Is Seidl's plan optimal for four particles with a Lorentzian repulsion?

On a continuous line, the unit cells from x = 0 to 13 have constant densities ρ = A 0.05, B 0.05, C 0.05, D 0.1, E 0.15, F 0.25, G 0.45, H 0.75, J 0.6, K 0.65, L 0.4, M 0.3, P 0.2. Pairs at distance d repel with w = 25/(d² + 25). V is the least mean repulsion of any plan, a joint distribution of the 4 positions with density ρ.

Bounds on V are rounded outwards (lower ones down, upper ones up), and percentages come from the printed numbers. Numbers after “at least” are rounded down, and those after “within” up.

With ∫xρ = 32.6 and ∫x²ρ ≈ 290.833, the mean d² of a pair is at most (2/3)(290.833 − 1062.76/4) ≈ 16.76, which would need a fixed centre of mass. As w is falling and convex in d², V ≥ 3.591.

The running totals of ρ are 0.05, 0.1, 0.15, 0.25, 0.4, 0.65, 1.1, 1.85, 2.45, 3.1, 3.5, 3.8, 4. Seidl's plan puts particles where they reach t, t + 1, t + 2 and t + 3, for t uniform in (0, 1), moving linearly through
t | positions | repulsion, at the unrounded positions
0 | 0, 6.78, 8.25, 9.85 | 3.380
0.05 | 1, 6.89, 8.33, 9.92 | 3.537
0.1 | 2, 7, 8.42, 10 | 3.729
0.15 | 3, 7.07, 8.5, 10.13 | 3.941
0.25 | 4, 7.2, 8.67, 10.38 | 4.154
0.4 | 5, 7.4, 8.92, 10.75 | 4.350
0.45 | 5.2, 7.47, 9, 10.88 | 4.374
0.5 | 5.4, 7.53, 9.08, 11 | 4.398
0.65 | 6, 7.73, 9.31, 11.5 | 4.427
0.8 | 6.33, 7.93, 9.54, 12 | 4.367
0.85 | 6.44, 8, 9.62, 12.25 | 4.320
1 | 6.78, 8.25, 9.85, 13 | 4.188
Integrating over t gives V ≤ 4.20192. The plan would be optimal if w were convex in d, but w is concave below d ≈ 2.89. The tangent at d = 5 stays under w down to 0, and using it on that stretch makes w convex and gives V ≥ 3.99352. The two differ because neighbours come within 1.42.

A plan on cell centres becomes a continuous one, with the same distances, when all particles slide together across their cells. This one gives V ≤ 4.201:
probability | cells | d | repulsion, rounded
0.05 | AHJL | 7, 8, 10, 1, 3, 2 | 0.338 + 0.281 + 0.200 + 0.962 + 0.735 + 0.862 = 3.378
0.05 | BHJL | 6, 7, 9, 1, 3, 2 | 0.410 + 0.338 + 0.236 + 0.962 + 0.735 + 0.862 = 3.543
0.05 | CHJL | 5, 6, 8, 1, 3, 2 | 0.500 + 0.410 + 0.281 + 0.962 + 0.735 + 0.862 = 3.750
0.1 | DHKK | 4, 6, 6, 2, 2, 0 | 0.610 + 0.410 + 0.410 + 0.862 + 0.862 + 1.000 = 4.154
0.15 | EHKL | 3, 5, 6, 2, 3, 1 | 0.735 + 0.500 + 0.410 + 0.862 + 0.735 + 0.962 = 4.204
0.1 | FHKL | 2, 4, 5, 2, 3, 1 | 0.862 + 0.610 + 0.500 + 0.862 + 0.735 + 0.962 = 4.531
0.15 | FJJM | 3, 3, 6, 0, 3, 3 | 0.735 + 0.735 + 0.410 + 1.000 + 0.735 + 0.735 = 4.350
0.1 | GGKM | 0, 3, 5, 3, 5, 2 | 1.000 + 0.735 + 0.500 + 0.735 + 0.500 + 0.862 = 4.332
0.05 | GHJM | 1, 2, 5, 1, 4, 3 | 0.962 + 0.862 + 0.500 + 0.962 + 0.610 + 0.735 = 4.631
0.1 | GHJP | 1, 2, 6, 1, 5, 4 | 0.962 + 0.862 + 0.410 + 0.962 + 0.500 + 0.610 = 4.306
0.1 | GHKP | 1, 3, 6, 2, 5, 3 | 0.962 + 0.735 + 0.410 + 0.862 + 0.500 + 0.735 = 4.204

For a lower bound, take any plan and round each coordinate up or down at random, independently and without bias, to a mesh of spacing h. That adds a variance of h²/6 on average, so if w″ ≤ κ the repulsion rises by at most κh²/6 for each pair, or κh² in all. Here w″ peaks at d² = 25, and κ = 0.02 suffices. Whatever the plan, each cell's weight goes equally to its ends, giving node occupations m. So for any potential u on the nodes, the rounded plan costs at least the mesh bound, Σmu + min(repulsion − Σu), minimized over all their configurations. For h = 1, with an optimal u rounded:
x = 0, 1, 2, 3, 4, 5, 6, 7, 8, 9, 10, 11, 12, 13: m = 0.025, 0.05, 0.05, 0.075, 0.125, 0.2, 0.35, 0.6, 0.675, 0.625, 0.525, 0.35, 0.25, 0.1; u = 0, 0.153, 0.338, 0.563, 0.839, 1.147, 1.47, 1.725, 1.833, 1.812, 1.661, 1.388, 1.063, 0.757
Rounded down, Σmu is 6.0196 and the minimum is −1.8663, with particles at 5, 8, 9 and 11.

Finer meshes, with upper bounds from sliding plans across cells of side h (the best of which stands for V in gap/V), give
h | nodes | mesh bound | κh², rounded up | V ≥ | V ≤ | gap/V | time
1 | 14 | 4.153 | 0.020 | 4.133 | 4.201 | 1.6% | 0.03 s
1/2 | 27 | 4.1722 | 0.0050 | 4.1672 | 4.1834 | 0.39% | 0.04 s
1/4 | 53 | 4.1767 | 0.0013 | 4.1754 | 4.1797 | 0.10% | 0.2 s
1/8 | 105 | 4.17798 | 0.00032 | 4.17766 | 4.17870 | 0.025% | 3 s

In the finest mesh plan, particles can coincide, and the centre of mass has variance 0.40, against 0.72 in Seidl's. A particle's mean distance to its nearest neighbour, by its cell, is (uncertified)
cell | A | B | C | D | E | F | G | H | J | K | L | M | P
Seidl's plan | 6.33 | 5.44 | 4.53 | 3.63 | 2.80 | 2.07 | 1.56 | 1.53 | 1.48 | 1.58 | 1.75 | 2.19 | 2.81
mesh plan | 6.73 | 5.91 | 5.08 | 4.39 | 3.26 | 2.26 | 0.71 | 1.31 | 0.67 | 1.04 | 1.55 | 2.50 | 3.44

The best of these bounds are 4.17766 ≤ V ≤ 4.17870, so Seidl's plan is too high by at least 0.55%. Changing the range in w = s/(d² + s), and taking the better of the mesh h = 1/8 and the bounds from Seidl's plan:
s | V ≥ | V ≤ | Seidl's plan | which is
2.25 | 1.50147 | 1.50158 | 1.50158 | within 0.0074%, but not proved optimal
9 | 3.0454 | 3.0469 | 3.0469 | within 0.050%, but not proved optimal
64 | 4.98746 | 4.98806 | 5.02602 | too high by at least 0.76%
225 | 5.6222 | 5.6225 | 5.6509 | too high by at least 0.50%